Density-matrix conditions for a nine-site piece of the square lattice in the Hubbard model

The sites, with one orbital each, lie on a square grid:

             1   2
         3   4   5
 6   7   8   9

The 10 nearest-neighbour bonds are 1–2, 3–4–5, 6–7–8–9, 1–4, 2–5, 3–8 and 4–9. The Hamiltonian is H = −t Σ hᵢⱼ + Σ εᵢnᵢ + U Σ nᵢ↑nᵢ↓, where hᵢⱼ = Σσ (c†ᵢσ cⱼσ + h.c.) hops along a bond. Here t = 1 and U = 6, so energies are in units of t. The site energy εᵢ is 2 on sites 3 and 9, and 0 elsewhere.

We bound E₀, the lowest energy of this finite lattice model with seven electrons and any spin, by minimizing ⟨H⟩ under conditions that every two-electron density matrix obeys. The dual solutions are verified in interval arithmetic.

Bounds are rounded outwards (lower ones down, upper ones up). Gaps, gains and their percentages come from the printed numbers.

The one-electron levels are −2.207, −1.572, −0.627, 0 (twice), 1.189, 1.821, 2 and 3.396, so seven free electrons leave an open shell, with one in the two orbitals at 0. The best determinant found gives E₀ ≤ −3.435 and a Lanczos vector of spin 1/2 over 10,584 determinants gives E₀ ≤ −4.265, a correlation energy of 0.830.

Averaged over spin rotations and the four permutations of the sites that preserve H, the one- and two-electron density matrices have 840 distinct entries, which fix ⟨H⟩ and are tied by ⟨Σnᵢ⟩ = 7 and ⟨c†c(Σnᵢ − 7)⟩ = 0. Condition D asks for ⟨A†A⟩ ≥ 0 for every combination A of products cc, which gives blocks of 45 singlet and 36 triplet pairs. Alone, it lets all 21 electron pairs take the ground state of two electrons with the one-body terms divided by 6. That energy is at least −0.6402 for a singlet and −0.6300 for a triplet, so E₀ ≥ 21×(−0.6402) = −13.4442. This puts 5.36 electrons in one orbital.

Q does the same for c†c†, and G for c†c less a constant, with 81 charge and 81 spin operators. T1 and T2 ask for ⟨A†A + AA†⟩ ≥ 0 with A made of ccc or of c†cc, in which three-electron terms cancel; T2 has 729 spin-½ and 324 spin-3/2 operators. Symmetry splits the blocks further.

conditions | largest block | seconds | E₀ ≥ | gap/correlation energy
DQ | 30 | 0.6 | −6.297 | 245%
DG | 51 | 1 | −4.937 | 81%
DQG | 51 | 1.2 | −4.801 | 65%
DQG + T1 | 126 | 3.6 | −4.549 | 34%
DQG + T2 terms within a bond | 51 | 1.3 | −4.792 | 63%
DQG + T2 terms on any two sites | 139 | 1.7 | −4.621 | 43%
DQG + T1 + T2 | 385 | 35 | −4.393 | 15%
DQG at Sᶻ = ½, without the spin average | 101 | 11 | −4.693 | 52%

The optima found violate the missing conditions by these lowest eigenvalues, for A with a unit vector of coefficients over distinct products of spin orbitals.

optimum | Q (singlet, triplet) | G (charge, spin) | T1 (spin ½, 3/2) | T2 (spin ½, 3/2)
D | −2.4, −2.4 | −6.7, −13 | −2.5, −2.5 | −13, −13
DQ | imposed | −0.44, −0.47 | −0.14, −0.10 | −0.57, −0.52
DG | −0.054, −0.0040 | imposed | −0.085, −0.036 | −0.12, −0.056
DQG | imposed | imposed | −0.054, −0.032 | −0.086, −0.061
DQG + T1 | imposed | imposed | imposed | −0.029, −0.032

A most violated T2 operator at the DQG optimum has 3%, 56% and 41% of its weight on one, two and three sites. Of the 0.408 that T1 and T2 gain together, T1 alone brings 62% and T2 within bonds 2%. Taking one block out of DQG lowers its unrounded bound by 1.316 for D's singlets, 0.319 for G's spin block, 0.135 for Q's singlets, 0.057 for G's charge block and 0.016 for D's triplets, and by under 0.001 for Q's triplets. Some of the uncertified optimal moments compare with the symmetry-averaged trial state's as follows.

moment | DQ | DQG | all five | trial state
⟨n₁⟩ | 0.897 | 0.903 | 0.938 | 0.957
⟨n₂⟩ | 0.878 | 0.905 | 0.935 | 0.952
⟨n₃⟩ | 0.397 | 0.375 | 0.331 | 0.313
⟨n₄⟩ | 0.855 | 0.842 | 0.822 | 0.807
⟨n₆⟩ | 0.909 | 0.942 | 0.956 | 0.960
⟨n₁↑n₁↓⟩ | 0.013 | 0.024 | 0.038 | 0.042
⟨n₂↑n₂↓⟩ | 0.019 | 0.026 | 0.039 | 0.044
⟨n₃↑n₃↓⟩ | 0.0003 | 0.003 | 0.005 | 0.007
⟨n₄↑n₄↓⟩ | 0.017 | 0.049 | 0.054 | 0.055
⟨n₆↑n₆↓⟩ | 0.019 | 0.024 | 0.031 | 0.033
⟨h₁₂⟩ | 0.960 | 0.781 | 0.752 | 0.740
⟨h₁₄⟩ | 0.644 | 0.655 | 0.649 | 0.618
⟨h₃₄⟩ | 0.795 | 0.752 | 0.733 | 0.739
⟨h₃₈⟩ | 0.825 | 0.781 | 0.771 | 0.766
⟨h₆₇⟩ | 1.362 | 0.993 | 0.986 | 1.013
⟨S₁·S₂⟩ | −0.599 | −0.320 | −0.338 | −0.372
⟨S₁·S₄⟩ | −0.261 | −0.191 | −0.190 | −0.180
⟨S₃·S₄⟩ | −0.200 | −0.102 | −0.078 | −0.074
⟨S₃·S₈⟩ | −0.229 | −0.114 | −0.093 | −0.086
natural occupation 3 | 1.779 | 1.449 | 1.434 | 1.453
natural occupation 4 | 0.796 | 0.849 | 0.947 | 1.000
natural occupation 5 | 0.308 | 0.557 | 0.536 | 0.521

As U varies, the first three rungs give these lower bounds.

U | best determinant | trial spin | E₀ ≤ | DQ | DG | DQG | last gap/correlation energy
−4 | −16.581 | 1/2 | −17.223 | −84.197 | −18.432 | −18.372 | 179%
1 | −7.411 | 1/2 | −7.530 | −7.826 | −7.583 | −7.568 | 32%
2 | −6.111 | 1/2 | −6.508 | −7.260 | −6.673 | −6.635 | 32%
4 | −4.357 | 1/2 | −5.104 | −6.630 | −5.533 | −5.447 | 46%
8 | −2.909 | 1/2 | −3.736 | −6.097 | −4.602 | −4.426 | 83%
16 | −2.036 | 1/2 | −2.794 | −5.758 | −4.088 | −3.829 | 137%